Magnetization curves of an Ising model on the maple-leaf lattice, with J₁, J₁′, J₁″, J₂ and J₂″

The infinite maple-leaf lattice consists of the integer points (x, y) with x + 3y not divisible by 7, with metric R² = x² + xy + y². Each site has a spin σ = ±1, and H = Σ J σᵢσⱼ, counting each pair once, with couplings labelled by symmetry class.

class | R² | example | pairs per site
1 | 1 | (1,0) to (2,0) | 1
1′ | 1 | (1,0) to (0,1) | 1
1″ | 1 | (0,1) to (1,1) | 1/2
2 | 3 | (−1,0) to (0,1) | 1
2″ | 3 | (1,0) to (0,2) | 1/2

Bound the least energy per site E₀ at each magnetization M from 0 to 1, for (J₁, J₁′, J₁″, J₂, J₂″) = (3, 1, 2, 2, 2), (6, 5, 3, 4, 4), (−4, 4, 1, 4, 2) and (3, 3, 1, −1, 1).

With spatial averages M = ⟨σ⟩ and C = ⟨σᵢσⱼ⟩, the energy per site is E = J₁C₁ + J₁′C₁′ + (1/2)J₁″C₁″ + J₂C₂ + (1/2)J₂″C₂″. An inequality that holds in every state of a small cluster can be averaged over all the cluster's symmetry images. That makes it a linear constraint on these moments in any configuration, periodic or not. Below, a, b, c, … are the values on a cluster's sites, in order, and brackets give the classes of their pairs. Coexisting domains of two structures attain the chord between their points (M, E). Kanamori's method proves a chord to be E₀ by writing E minus the chord as a sum of nonnegative terms.

For (3, 1, 2, 2, 2), E = 3C₁ + C₁′ + C₁″ + 2C₂ + C₂″. A search of periodic cells suggests these structures, with moments (M, C₁, C₁′, C₁″, C₂, C₂″):
I: σ = −1 only where 2x − y ≡ 2, 4, 6 mod 7 (6-site cell); (0, −1/3, 1/3, −1, −1/3, −1); E = −10/3
II: σ = −1 only where 2x − y ≡ 1, 5 mod 7 (6-site cell); (1/3, −1/3, 1/3, −1/3, −1/3, −1/3); E = −2
III: σ = −1 only at (0,−1), (2,0), (0,1), (3,1), (5,1), (0,4), with periods (6,−2), (2,4) (24-site cell); (1/2, 0, 0, 0, 0, 0); E = 0
IV: σ = +1 everywhere; (1, 1, 1, 1, 1, 1); E = 8

On the pair a (1,0), b (0,2) [in class 2″], L₁ = ⟨(1−a)(1−b)⟩ = 1 − 2M + C₂″ ≥ 0.
On (0,1), (1,1) [in class 1″], L₂ = ⟨(1−a)(1−b)⟩ = 1 − 2M + C₁″ ≥ 0.
On the equilateral triangle a (1,−1), b (−1,0), c (0,1) [all pairs in class 2], ⟨(a+b+c)²⟩ = 3 + 6C₂ ≥ 1, as the sum is odd, so L₃ = 1 + 3C₂ ≥ 0.
On (1,0), (2,0), (1,1) [all pairs in class 1], (a+b+c)² ≥ 1 gives L₄ = 1 + 3C₁ ≥ 0.
On the rhombus a (1,0), b (0,1), c (1,1), d (0,2) [ac, bd in class 1; ab, cd in 1′; bc in 1″; ad in 2″], ⟨(a+b+c+d−1)²⟩ = 5 − 8M + 4C₁ + 4C₁′ + 2C₁″ + 2C₂″ ≥ 1, so L₅ = 2 − 4M + 2C₁ + 2C₁′ + C₁″ + C₂″ ≥ 0.
Chord I–II is exact, as E − (4M − 10/3) = (1/2)L₁ + (1/2)L₂ + (2/3)L₃ + (2/3)L₄ + (1/2)L₅ ≥ 0.
On (−1,0), (0,1) [in class 2], L₆ = ⟨(1−a)(1−b)⟩ = 1 − 2M + C₂ ≥ 0.
On (1,0), (2,0) [in class 1], L₇ = ⟨(1−a)(1−b)⟩ = 1 − 2M + C₁ ≥ 0.
Chord II–III is exact, as E − (12M − 6) = (1/2)L₁ + (1/2)L₂ + (1/2)L₅ + 2L₆ + 2L₇ ≥ 0.
On (1,0), (0,1) [in class 1′], L₈ = ⟨(1−a)(1−b)⟩ = 1 − 2M + C₁′ ≥ 0.
Chord III–IV is exact, as E − (16M − 8) = L₁ + L₂ + 2L₆ + 3L₇ + L₈ ≥ 0.

So in a field, with energy E − hM, M = 0 for 0 < h < 4, M = 1/3 for 4 < h < 12, M = 1/2 for 12 < h < 16 and M = 1 for h > 16. A linear program at fixed M also bounds E₀, starting from the range that the one-site moment leaves each term alone (Fréchet's inequalities). The table gives its bound at the M of I, II and III as larger clusters are admitted, and the worst gap there, relative to the 10/3 by which I beats a random arrangement with the same M, which has E = 0.

M | 0 | 1/3 | 1/2 | gap
each term alone (Fréchet) | −8 | −8/3 | 0 | 140%
plus L on ≤ 3 sites | −14/3 | −8/3 | 0 | 40%
plus L on ≤ 4 sites | −10/3 | −2 | 0 | 0

For (6, 5, 3, 4, 4), E = 6C₁ + 5C₁′ + (3/2)C₁″ + 4C₂ + 2C₂″. The candidates are:
V: σ = −1 only where 2x − y ≡ 1, 4, 5, 9, 11, 13 mod 14 (12-site cell); (0, −1/3, −1/3, −1/3, −1/3, −1/3); E = −37/6
VI: σ = −1 only where x − 4y ≡ 1, 2, 9, 10, 11, 12, 19, 20 mod 21 (18-site cell); (1/9, −1/3, −1/3, 1/9, −1/3, −1/3); E = −11/2
VII: σ = −1 only where 2x − y ≡ 1, 5, 9, 13 mod 14 (12-site cell); (1/3, −1/3, −1/3, 1/3, −1/3, 1/3); E = −23/6
VIII: σ = −1 only where 3x − 5y ≡ 1, 2, 5, 6, 12, 18, 22, 24, 32, 34, 38, 44 mod 49 (42-site cell); (3/7, −1/7, −1/7, 3/7, −1/7, −1/7); E = −25/14
III: M = 1/2, E = 0
IV: M = 1, E = 37/2

On (1,0), (−1,1), (0,1) [ac, bc in 1′; ab in 2], (a+b+c)² ≥ 1 gives L₉ = 1 + 2C₁′ + C₂ ≥ 0.
On (1,0), (0,1), (0,2) [bc in 1; ab in 1′; ac in 2″], (a+b+c)² ≥ 1 gives L₁₀ = 1 + C₁ + C₁′ + C₂″ ≥ 0.
Chord V–VI is exact, as E − (6M − 37/6) = (13/12)L₃ + (5/6)L₄ + (3/2)L₅ + (3/4)L₉ + (1/2)L₁₀ ≥ 0.
On a (1,−1), b (1,0), c (2,0), d (0,1), e (1,1), f (0,2), add these lines, whose means follow the arrows:
  −(a + b + c + d + e + f) → −6M
  bc + be + ce + df → 4C₁
  ab + bd + ef → 3C₁′
  ad → C₂
  ac + bf → 2C₂″
Over 2⁶ states the least sum is −4, so L₁₁ = 4 − 6M + 4C₁ + 3C₁′ + C₂ + 2C₂″ ≥ 0.
Chord VI–VII is exact, as E − ((15/2)M − 19/3) = (25/24)L₃ + (2/3)L₄ + (3/2)L₅ + (5/8)L₉ + (1/4)L₁₁ ≥ 0.
Chord VII–VIII is exact, as E − ((43/2)M − 11) = (3/2)L₅ + (15/4)L₆ + 2L₇ + (5/4)L₈ + (1/4)L₁₁ ≥ 0.
Chord VIII–III is exact, as E − (25M − 25/2) = (1/2)L₁ + (3/2)L₅ + 4L₆ + 3L₇ + 2L₈ ≥ 0.
Chord III–IV is exact, as E − (37M − 37/2) = 2L₁ + (3/2)L₂ + 4L₆ + 6L₇ + 5L₈ ≥ 0.
So M = 0 for 0 < h < 6, M = 1/9 for 6 < h < 15/2, M = 1/3 for 15/2 < h < 43/2, M = 3/7 for 43/2 < h < 25, M = 1/2 for 25 < h < 37 and M = 1 for h > 37. At M = 0 the linear program's bound, with Fréchet's inequalities always kept, drops from −37/6 to −25/3 without L₃, −23/3 without L₄, −43/6 without L₅, −43/6 without L₉ and −19/3 without L₁₀. No other single L matters there.

For (−4, 4, 1, 4, 2), E = −4C₁ + 4C₁′ + (1/2)C₁″ + 4C₂ + C₂″. The candidates are:
IX: σ = −1 only where 2x − y ≡ 1, 2, 4, 10, 12, 13 mod 14 (12-site cell); (0, 1, −1/3, −1/3, −1/3, −1/3); E = −43/6
X: σ = −1 only at (0,−3), (1,−3), (3,−2), (−1,−1), (4,−1), (−6,0), (−5,0), (−2,0), (−1,0), (1,0), (2,0), (4,0), (0,1), (1,1), (5,1), (6,1), (−4,2), (−1,2), (0,2), (4,2), (5,2), (1,3), (0,4), (1,4), with periods (9,−3), (3,6) (54-site cell); (1/9, 1, −13/27, −13/27, −1/27, −13/27); E = −367/54
XI: σ = −1 only at (0,−2), (1,−2), (0,−1), (−3,0), (2,0), (5,0), (6,0), (−5,1), (0,1), (7,1), (−3,2), (−1,2), (0,2), (2,2), (3,2), (6,2), (7,2), (2,3), (0,5), (1,5), with periods (9,−3), (3,6) (54-site cell); (7/27, 23/27, −13/27, −13/27, −1/27, −13/27); E = −335/54
XII: σ = −1 only at (0,−1), (2,−1), (5,0), (0,1), (0,2), (2,2), (3,2), (0,5), with periods (6,−2), (2,4) (24-site cell); (1/3, 2/3, −1/3, −1/3, −1/3, −1/3); E = −35/6
XIII: σ = −1 only at (0,−1), (5,0), (0,1), (0,2), (2,2), (3,2), with periods (6,−2), (2,4) (24-site cell); (1/2, 1, 0, 0, 0, 0); E = −4
IV: M = 1, E = 11/2

On the sites of L₁₀, (a−b+c)² ≥ 1 gives L₁₂ = 1 − C₁ − C₁′ + C₂″ ≥ 0.
On (1,0), (0,1), (1,1) [ac in 1; ab in 1′; bc in 1″], (a+b−c)² ≥ 1 gives L₁₃ = 1 − C₁ + C₁′ − C₁″ ≥ 0.
On a (2,−1), b (1,0), c (0,1), d (1,1), e (2,1), f (0,2), add:
  −(a + b + e + f) → −4M
  −bd − 3cf → −4C₁
  de → C₁′
  ab → C₁″
  3ef → 3C₂
  bf → C₂″
  ac + ae − 2ce → 0, in a further class 3′, with R² = 4
Over 2⁶ states the least sum is −6, so L₁₄ = 6 − 4M − 4C₁ + C₁′ + C₁″ + 3C₂ + C₂″ ≥ 0.
Chord IX–X is exact, as E − ((10/3)M − 43/6) = (3/2)L₉ + (1/6)L₁₂ + (1/3)L₁₃ + (5/6)L₁₄ + (1/6)(1 − C₁) ≥ 0.
Chord X–XI is not proved: E − (4M − 73/10) = (1/10)L₁ + (1/10)L₈ + (13/10)L₉ + (2/5)L₁₃ + (9/10)L₁₄ ≥ 0 falls 8/135 short.
On the sites of L₁₄, add:
  c − a − 2(d + e + f) → −6M
  −bd − 3cf → −4C₁
  3(de + df) + bc → 7C₁′
  −2cd → −2C₁″
  3ef → 3C₂
  −bf → −C₂″
  ad − be → 0, in a further class 2′, with R² = 3
  ac + ae − 2ce → 0, in class 3′
Over 2⁶ states the least sum is −7, so L₁₅ = 7 − 6M − 4C₁ + 7C₁′ − 2C₁″ + 3C₂ − C₂″ ≥ 0.
Chord XI–XII is exact, as E − (5M − 15/2) = (1/3)L₁ + L₉ + (5/6)L₁₄ + (1/6)L₁₅ ≥ 0.
Chord XII–XIII is exact, as E − (11M − 19/2) = L₁ + L₂ + L₆ + (1/2)L₁₄ + (1/2)L₁₅ ≥ 0.
Chord XIII–IV is exact, as E − (19M − 27/2) = L₁ + (1/2)L₂ + 4L₆ + 4L₈ + 4(1 − C₁) ≥ 0.
So M = 0 for 0 < h < 10/3, M = 1/3 for 5 < h < 11, M = 1/2 for 11 < h < 19 and M = 1 for h > 19. This leaves out the structures next to an unproved chord. At M = 0 the linear program's bound drops from −43/6 to −3089/366 without L₉, −29/4 without L₁₂ and −15/2 without L₁₄. No other single L matters there.

For (3, 3, 1, −1, 1), E = 3C₁ + 3C₁′ + (1/2)C₁″ − C₂ + (1/2)C₂″. The candidates are:
XIV: σ = −1 only where 2x − y ≡ 1, 2, 5, 6, 10, 11 mod 14 (12-site cell); (0, −1/3, −1, 1/3, 1, 1/3); E = −14/3
XV: σ = −1 only where x − y ≡ 0 mod 3 (18-site cell); (1/3, −1/3, −1/3, −1/3, 1, 1); E = −8/3
XVI: σ = −1 only where x − 4y ≡ 1, 4, 16 mod 21 (18-site cell); (2/3, 1/3, 1/3, 1/3, 1, 1/3); E = 4/3
IV: M = 1, E = 6

Chord XIV–XV is exact, as E − (6M − 14/3) = (2/3)L₄ + (1/2)L₅ + 2L₈ + (1 − C₂) ≥ 0.
On a (2,−1), b (1,0), c (2,0), d (0,1), e (1,1), f (2,1), g (0,2), add:
  −3(a + c + e + g) − 5(b + d) → −22M
  3dg + bc + be + ce → 6C₁
  3bd + ac + ef → 5C₁′
  ab + cf + de → 3C₁″
  −3fg → −3C₂
  3bg → 3C₂″
  ae + cd − 2bf → 0, in class 2′
  ad + af − 2df → 0, in class 3′
Over 2⁷ states the least sum is −12, so L₁₆ = 12 − 22M + 6C₁ + 5C₁′ + 3C₁″ − 3C₂ + 3C₂″ ≥ 0.
Chord XV–XVI is exact, as E − (12M − 20/3) = 2L₇ + (13/6)L₈ + (1/6)L₁₆ + (1/2)(1 − C₂) ≥ 0.
Chord XVI–IV is exact, as E − (14M − 8) = (1/2)L₁ + (1/2)L₂ + 3L₇ + 3L₈ + (1 − C₂) ≥ 0.
So M = 0 for 0 < h < 6, M = 1/3 for 6 < h < 12, M = 2/3 for 12 < h < 14 and M = 1 for h > 14. At M = 0 the linear program's bound drops from −14/3 to −6 without L₄ and −16/3 without L₅. No other single L matters there.

The searches whose results were kept took 0.4 s.